Critical couplings of the finite-range well (1 − √r)²/r in four dimensions, from Birman–Schwinger traces

In the continuum in four dimensions, H = −∇² − g v(r) (ħ = 1, mass ½), with v(r) = (1 − √r)²/r for r < 1 and v = 0 beyond. Bound states with ℓ = 0 appear at couplings g₁ < g₂ < …. Bound the first two from the sums Tₙ = Σⱼ gⱼ⁻ⁿ, then repeat for ℓ = 1 and for ℓ = 2.

Bounds are rounded outwards (lower ones down, upper ones up). Percentages come from the printed numbers.

At zero energy the radial function is f, with f″ + 3f′/r = −g v f and f(0) = 1. It joins 1/r² at r = 1 when the Jost function D(g) = f(1) + f′(1)/2 vanishes. In f = Σ(−g)ⁿfₙ, with f₀ = 1, the step from v fₙ to fₙ₊₁ turns r^p into r^(p+2)/((p + 2)(p + 4)). With D = Σ(−g)ⁿdₙ, so that dₙ₊₁ = ∫₀¹ r v fₙ dr/2:

v f₀ = 1/r − 2/√r + 1
f₁ = r/3 − 8r^(3/2)/21 + r²/8
d₁ = 1/2 − 2/3 + 1/4 = 1/12 ≈ 0.08333333
v f₁ = 1/3 − 22√r/21 + 205r/168 − 53r^(3/2)/84 + r²/8
f₂ = r²/24 − 88r^(5/2)/945 + 41r³/504 − 53r^(7/2)/1617 + r⁴/192
d₂ = 1/12 − 22/105 + 205/1008 − 53/588 + 1/64 = 377/141120 ≈ 0.002671485
v f₂ = r/24 − 667r^(3/2)/3780 + 167r²/540 − 83999r^(5/2)/291060 + 47225r³/310464 − 745r^(7/2)/17248 + r⁴/192
f₃ = r³/360 − 667r^(7/2)/72765 + 167r⁴/12960 − 83999r^(9/2)/8513505 + 9445r⁵/2173248 − 149r^(11/2)/142296 + r⁶/9216
d₃ = 85073/1844156160 ≈ 0.00004613113
d₄ ≈ 4.996871×10⁻⁷, d₅ ≈ 3.714678×10⁻⁹, d₆ ≈ 2.012727×10⁻¹¹

Decimals are shown rounded, and later steps use unrounded values. D is the determinant Π(1 − g/gⱼ) of a positive kernel, so T₁ = d₁, T₂ = d₁T₁ − 2d₂, and so on by Newton's identities:

T₂ = 1/144 − 377/70560 = 113/70560 ≈ 0.001601474
T₃ = 113/846720 − 377/1693440 + 85073/614718720 = 1513/30735936 ≈ 0.00004922577
T₄ ≈ 4.1021472×10⁻⁶ − 4.2783140×10⁻⁶ + 3.8442605×10⁻⁶ − 1.9987486×10⁻⁶ ≈ 1.669345×10⁻⁶
T₅ ≈ 5.841678×10⁻⁸, T₆ ≈ 2.067831×10⁻⁹

Positivity means Tₙ^(−1/n) < g₁ < Tₙ₋₁/Tₙ. By Bonferroni's inequalities, the first zero of D cut off at order n is a lower bound for odd n and an upper one for even n. A validated node count gives 28.0402 < g₁ < 28.0403, and brackets give each printed bound's relative error, from the middle of that interval.

n | Tₙ^(−1/n) | Tₙ₋₁/Tₙ | zero at order n
1 | 12.0 (57%) | none | 12.0 (57%)
2 | 24.9 (11%) | 52.1 (86%) | none
3 | 27.28 (2.7%) | 32.6 (16%) | 21.0 (25%)
4 | 27.82 (0.79%) | 29.5 (5.2%) | none
5 | 27.970 (0.25%) | 28.58 (1.9%) | 27.16 (3.1%)
6 | 28.016 (0.086%) | 28.26 (0.78%) | 28.18 (0.50%)

Four traces also define a 2×2 Ritz problem, (T₁ − gT₂)(T₃ − gT₄) = (T₂ − gT₃)², or g² − 240.8853g + 6143.899 = 0. Its roots G₁ ≈ 28.9958 and G₂ ≈ 211.89 give g₁ ≤ 29.00, 1.5 times closer than T₃/T₄, and g₂ ≤ 212. Taking G₂⁻⁴ ≈ 4.96×10⁻¹⁰ out of T₄ raises that trace's bound from 27.8204 to g₁ ≥ 27.8224, which removes 0.91% of its error. Taking G₁⁻³ ≈ 0.000041020 out of T₃ gives g₂ ≥ 49.5, which is 27% below the node count's g₂ ≈ 67.867.

For ℓ = 1, the divisor is (p + 2)(p + 6) and D = f(1) + f′(1)/4:
v f₀ = 1/r − 2/√r + 1
f₁ = r/5 − 8r^(3/2)/33 + r²/12
d₁ = 1/4 − 1/3 + 1/8 = 1/24 ≈ 0.04166667
v f₁ = 1/5 − 106√r/165 + 169r/220 − 9r^(3/2)/22 + r²/12
f₂ = r²/60 − 424r^(5/2)/10725 + 169r³/4620 − 6r^(7/2)/385 + r⁴/384
d₂ = 1/40 − 53/825 + 169/2640 − 9/308 + 1/192 = 281/369600 ≈ 0.0007602814
v f₂ = r/60 − 521r^(3/2)/7150 + 19867r²/150150 − 1751r^(5/2)/13650 + 3467r³/49280 − 1537r^(7/2)/73920 + r⁴/384
f₃ = r³/1260 − 1042r^(7/2)/375375 + 19867r⁴/4804800 − 206r^(9/2)/61425 + 3467r⁵/2217600 − 1537r^(11/2)/3862320 + r⁶/23040
d₃ = 62407/7610803200 ≈ 8.199792×10⁻⁶
d₄ ≈ 5.943640×10⁻⁸
T₂ = 1/576 − 281/184800 = 239/1108800 ≈ 0.0002155483
T₃ = 239/26611200 − 281/8870400 + 62407/2536934400 = 14477/7610803200 ≈ 1.902165×10⁻⁶
T₄ ≈ 7.925686×10⁻⁸ − 1.6387739×10⁻⁷ + 3.4165798×10⁻⁷ − 2.3774560×10⁻⁷ ≈ 1.929185×10⁻⁸
Then g² − 729.1647g + 60722.17 = 0, so 84.8 ≤ g₁ ≤ 95.9 and, from T₃, 109 ≤ g₂ ≤ 634.

For ℓ = 2, the divisor is (p + 2)(p + 8) and D = f(1) + f′(1)/6:
v f₀ = 1/r − 2/√r + 1
f₁ = r/7 − 8r^(3/2)/45 + r²/16
d₁ = 1/6 − 2/9 + 1/12 = 1/36 ≈ 0.02777778
v f₁ = 1/7 − 146√r/315 + 2827r/5040 − 109r^(3/2)/360 + r²/16
f₂ = r²/112 − 584r^(5/2)/26775 + 2827r³/136080 − 109r^(7/2)/11970 + r⁴/640
d₂ = 1/84 − 146/4725 + 2827/90720 − 109/7560 + 1/384 = 641/1814400 ≈ 0.0003532848
d₃ ≈ 2.757151×10⁻⁶, d₄ ≈ 1.492619×10⁻⁸
T₂ = 1/1296 − 641/907200 = 59/907200 ≈ 0.00006503527
T₃ = 59/32659200 − 641/65318400 + 40311763/4873601779200 ≈ 2.645198×10⁻⁷
T₄ ≈ 7.3477713×10⁻⁹ − 2.29759757×10⁻⁸ + 7.65875182×10⁻⁸ − 5.97047595×10⁻⁸ ≈ 1.254554×10⁻⁹
Then g² − 1518.611g + 268356.2 = 0, so 168 ≤ g₁ ≤ 205 and, from T₄, 195 ≤ g₂ ≤ 1315.

In these two cases node counts give g₁ ≈ 87.727 and 179.20, and g₂ ≈ 150.59 and 264.88, so g₂/g₁ goes from 2.42 to 1.72 and 1.48. Bargmann's 1/T₁ now falls short of g₁ by 73% and 80%, and T₂^(−1/2) by 22% and 31%. These intervals don't order the second ℓ = 0 level and the first ℓ = 2 level, which the node count puts at g ≈ 67.867 and 179.20.